The magnetization curve of the spin-1 Heisenberg two-leg ladder

Each cell n ∈ ℤ has spins aₙ and bₙ of length 1 (ħ = 1), and

H = H₀ − h Sᶻ_total, with H₀ = Σₙ [aₙ·aₙ₊₁ + bₙ·bₙ₊₁ + 0.5 aₙ·bₙ].

Bound M, the ground state's Sᶻ per cell, for h ≥ 0.

Bounds on energies, M and h are rounded outwards (lower ones down, upper ones up). Widths come from the printed bounds.

Let e(h) be the ground-state energy per cell. At h = 3.2, the translates of

K = 0.55 a₁·a₂ + 0.45 a₂·a₃ + b₁·b₂ + 0.15 a₁·b₁ + 0.35 a₂·b₂ − 0.85 aᶻ₁ − 1.85 aᶻ₂ − 0.5 aᶻ₃ − 1.5 bᶻ₁ − 1.7 bᶻ₂

add up to H. The lowest sectors of K begin at −4.842 for total Sᶻ = 1 (45 states), −5.064 for 2 (30), −5.0661 for 3 (15) and −4.694 for 4 (5). So e(3.2) ≥ −5.067.

Below, L ≤ e comes in the same way from clusters of up to six spins, with the best added operator that cancels between translates. These are separate certificates, which are not printed, and L(3.2) = −4.933 improves on the bound from K. A matrix-product state with ⟨H₀⟩ ≤ ε and magnetization m (both rounded safely) gives e ≤ U = ε − hm, rounded up. Reversing all spins shows that M ≥ 0 for h > 0. A ground state at h is a trial state at h′, so (h′ − h)M ≤ U(h) − L(h′), and the best h′ on each side gives the last column. A cluster certificate proves M = 2 for h > 5.001.

h | ε | m | U | L | proved M
0 | −3.1566 | 0 | −3.1566 | −3.32 | within ±0.28
0.4 | −3.1365 | 0.0909 | −3.1728 | −3.33 | 0 to 0.40
0.8 | −3.0611 | 0.2157 | −3.2336 | −3.375 | 0 to 0.54
1.2 | −2.9243 | 0.3522 | −3.3469 | −3.486 | 0.02 to 0.70
1.6 | −2.724 | 0.4951 | −3.5161 | −3.661 | 0.17 to 0.83
2 | −2.4574 | 0.6432 | −3.7438 | −3.911 | 0.32 to 0.99
2.4 | −2.1211 | 0.796 | −4.0315 | −4.18 | 0.46 to 1.13
2.8 | −1.7122 | 0.9532 | −4.3811 | −4.533 | 0.60 to 1.28
3.2 | −1.2287 | 1.1143 | −4.7944 | −4.933 | 0.76 to 1.43
3.6 | −0.6691 | 1.2789 | −5.2731 | −5.404 | 0.92 to 1.54
4 | −0.0264 | 1.4479 | −5.818 | −5.938 | 1.10 to 1.69
4.4 | 0.7234 | 1.6264 | −6.4327 | −6.50001 | 1.28 to 1.84
4.8 | 1.636 | 1.8245 | −7.1216 | −7.167 | 1.55 to 1.95
5.2 | 2.5 | 2 | −7.9 | −7.9 | 2

The trial magnetization rises at every step of this grid until it saturates.

At h = 2.4, the rows 1.6 and 3.2 give (−3.661 + 4.0315)/0.8 ≤ M ≤ (−4.0315 + 4.933)/0.8. That interval depends on the cluster (a run of sites in the order a₁, b₁, a₂, …) as follows. The row a₁…a₃ beats the −5.067 of K on the same cluster, because K has only simple weights and no other added operator.

best of up to three clusters of each length, by the sum of both L | L(1.6) | L(3.2) | M(2.4) | width, as a part of saturation | time
a₁…b₂ | −4.181 | −5.245 | 0 to 1.52 | 76% | 0.2 s
a₁…a₃ | −3.932 | −5.055 | 0.12 to 1.28 | 58% | 0.6 s
first table (up to 6 spins) | −3.661 | −4.933 | 0.46 to 1.13 | 34% | 4 s

The rounded table can't prove an exactly flat plateau, but it limits how wide one can be. A state of magnetization M has ⟨H₀⟩ ≥ L + hM for every row of the first table. To be a ground state it must lie at or below every trial energy, which is possible only between the fields listed here for chosen values of M.

M | ⟨H₀⟩ ≥ | lowest h | highest h
0 | −3.32 | 0 | (−2.9243 + 3.32)/0.3522 ≤ 1.13
1 | −1.733 | (−1.733 + 2.4574)/(1 − 0.6432) ≥ 2.03 | (−0.0264 + 1.733)/(1.4479 − 1) ≤ 3.82